Bound states of a waveguide junction with four leads

· · · · · · · · A →
· · · · · · · · B ·
· · · · · · · · C D
· · · · E · F G H ·
· ↑ · I J K L · M ·
N O P Q · · R · · ·
↓ · · S T · · · · ·
· · · ↓ · · · · · ·

The lettered columns are 3, 2, 1, 1, 3, 2, 3, 2, 2 and 2 wide, and the rows, from the top, 1, 1, 2, 3, 1, 3 and 2 high. Each arrow continues its row or column to infinity. With hard walls, bound the eigenvalues λₙ of −∇² below the continuum.

Bounds are rounded outwards (lower ones down, upper ones up). Gaps and binding energies come from the printed numbers.

The leads are 1, 2 and 3 wide, so the continuum's edge is π²/9 = 1.096623. Hersch's method gives each shared border its own number p, and adds p∫ψ² over that border to the energy on one side and −p∫ψ² on the other, which changes nothing in total. Each piece then separates into intervals with these Robin coefficients at their ends (∞ at walls), and λ₁ is at least the lowest piece's level. The table gives each interval's two coefficients and its ground state, with rounded constants and coordinates measured within the piece, and adds up the exact levels, each rounded down.

piece | x ends: ground state | y ends: ground state | level ≥
A | (∞, 3): sin(1.36x) | (−1.3, ∞): sinh(0.978(1−y)) | 1.844 − 0.956 = 0.888
B | (∞, ∞): sin(πx/2) | (−1.27, 1.3): sinh(1.27(1−y) + 2.2) | 2.467 − 1.607 = 0.860
C | (∞, 1.28): sin(1.20x) | (−0.77, 1.27): sinh(0.751(2−y) + 0.68) | 1.428 − 0.564 = 0.864
D | (−1.28, ∞): sinh(1.26(2−x)) | (∞, ∞): sin(πy/2) | −1.598 + 2.467 = 0.869
E | (∞, ∞): sin(πx/3) | (−0.54, ∞): sinh(0.484(3−y)) | 1.096 − 0.235 = 0.861
F | (∞, 0.43): sin(0.706x) | (0.14, ∞): sin(0.600(3−y)) | 0.498 + 0.360 = 0.858
G | (−0.43, 0.19): cosh(0.487(2−x) + 0.41) | (∞, ∞): sin(πy/3) | −0.238 + 1.096 = 0.858
H | (−0.19, ∞): sin(0.641(2−x)) | (1.48, 0.77): sin(0.668y + 0.42) | 0.411 + 0.445 = 0.856
I | (∞, 1.6): sin(2.20x) | (−2.07, ∞): sinh(1.99(1−y)) | 4.838 − 3.980 = 0.858
J | (−1.6, 3): sinh(1.60(3−x) + 0.59) | (∞, 0.54): sin(1.85y) | −2.560 + 3.438 = 0.878
K | (−3, −0.66): cosh(3.00(2−x) − 0.22) | (∞, ∞): sin(πy) | −9.001 + 9.869 = 0.868
L | (0.66, ∞): sin(0.762(3−x)) | (0.54, −0.14): cos(0.534y − 0.79) | 0.580 + 0.285 = 0.865
M | (∞, ∞): sin(πx/2) | (∞, −1.48): sinh(1.26y) | 2.467 − 1.586 = 0.881
N | (∞, 0.11): sin(0.586x) | (0.48, ∞): sin(0.720(3−y)) | 0.342 + 0.517 = 0.859
O | (−0.11, 0.61): sin(0.369(2−x) + 0.54) | (∞, 1.27): sin(0.851y) | 0.135 + 0.723 = 0.858
P | (−0.61, 0.92): sinh(0.477(1−x) + 0.57) | (∞, ∞): sin(πy/3) | −0.228 + 1.096 = 0.868
Q | (−0.92, ∞): sin(0.486(1−x)) | (1.89, 2.07): sin(0.793(3−y) + 0.37) | 0.236 + 0.628 = 0.864
R | (∞, ∞): sin(πx/3) | (∞, −0.54): sinh(0.484y) | 1.096 − 0.235 = 0.861
S | (∞, 1.27): sin(2.11x) | (3, −1.89): sinh(1.89y + 0.74) | 4.461 − 3.571 = 0.890
T | (−1.27, ∞): sinh(1.27(3−x)) | (∞, ∞): sin(πy/2) | −1.610 + 2.467 = 0.857

The lead at N, with p = −0.48, has π²/9 − 0.48² ≥ 0.866, the lead at O, with p = −1.27, has π²/4 − 1.27² ≥ 0.854 and the leads at A and S, with p = −3, have π² − 3² ≥ 0.869. So λ₁ ≥ 0.854.

Cutting off a lead 1.5 widths down with a Robin wall of coefficient κ leaves a tail that costs at least its threshold minus κ². So λₙ is at least the smaller of that and the cut region's n-th level, which finite elements bound by Lehmann–Goerisch. The same functions, with tails that decay at the rate κ, give upper bounds. Binding is the edge minus the upper bound.

n | widest lead's κ | lower | upper | binding/edge | gap/binding
1 | 0.343 | 0.978878 | 0.978899 | 10.7% | 0.018%
2 | 0.2834 | 1.01625 | 1.01628 | 7.33% | 0.037%

Neumann cuts at the arrows' tails (Robin ones in narrower leads) leave level 3 at or above 1.355, so exactly two levels lie below the edge. The maps give the trial probabilities in percent (uncertified), with the sign of ψ, or ± where both signs matter.

n = 1, with 20% in the leads:
 ·  ·  ·  ·  ·  ·  ·  · <1  ·
 ·  ·  ·  ·  ·  ·  ·  · <1  ·
 ·  ·  ·  ·  ·  ·  ·  · <1 <1
 ·  ·  ·  · <1  · <1 <1 <1  ·
 ·  ·  · <1 <1 <1 <1  · <1  ·
46 29  4  1  ·  · <1  ·  ·  ·
 ·  ·  · <1 <1  ·  ·  ·  ·  ·

n = 2, with under 1% in the leads:
  ·   ·   ·   ·   ·   ·   ·   ·  <1   ·
  ·   ·   ·   ·   ·   ·   ·   ·  <1   ·
  ·   ·   ·   ·   ·   ·   ·   ·  <1  <1
  ·   ·   ·   ·  <1   · +51 +21  +6   ·
  ·   ·   ·  <1  <1  <1 +14   ·  <1   ·
 <1  <1  <1  <1   ·   ·  +8   ·   ·   ·
  ·   ·   ·  <1  <1   ·   ·   ·   ·   ·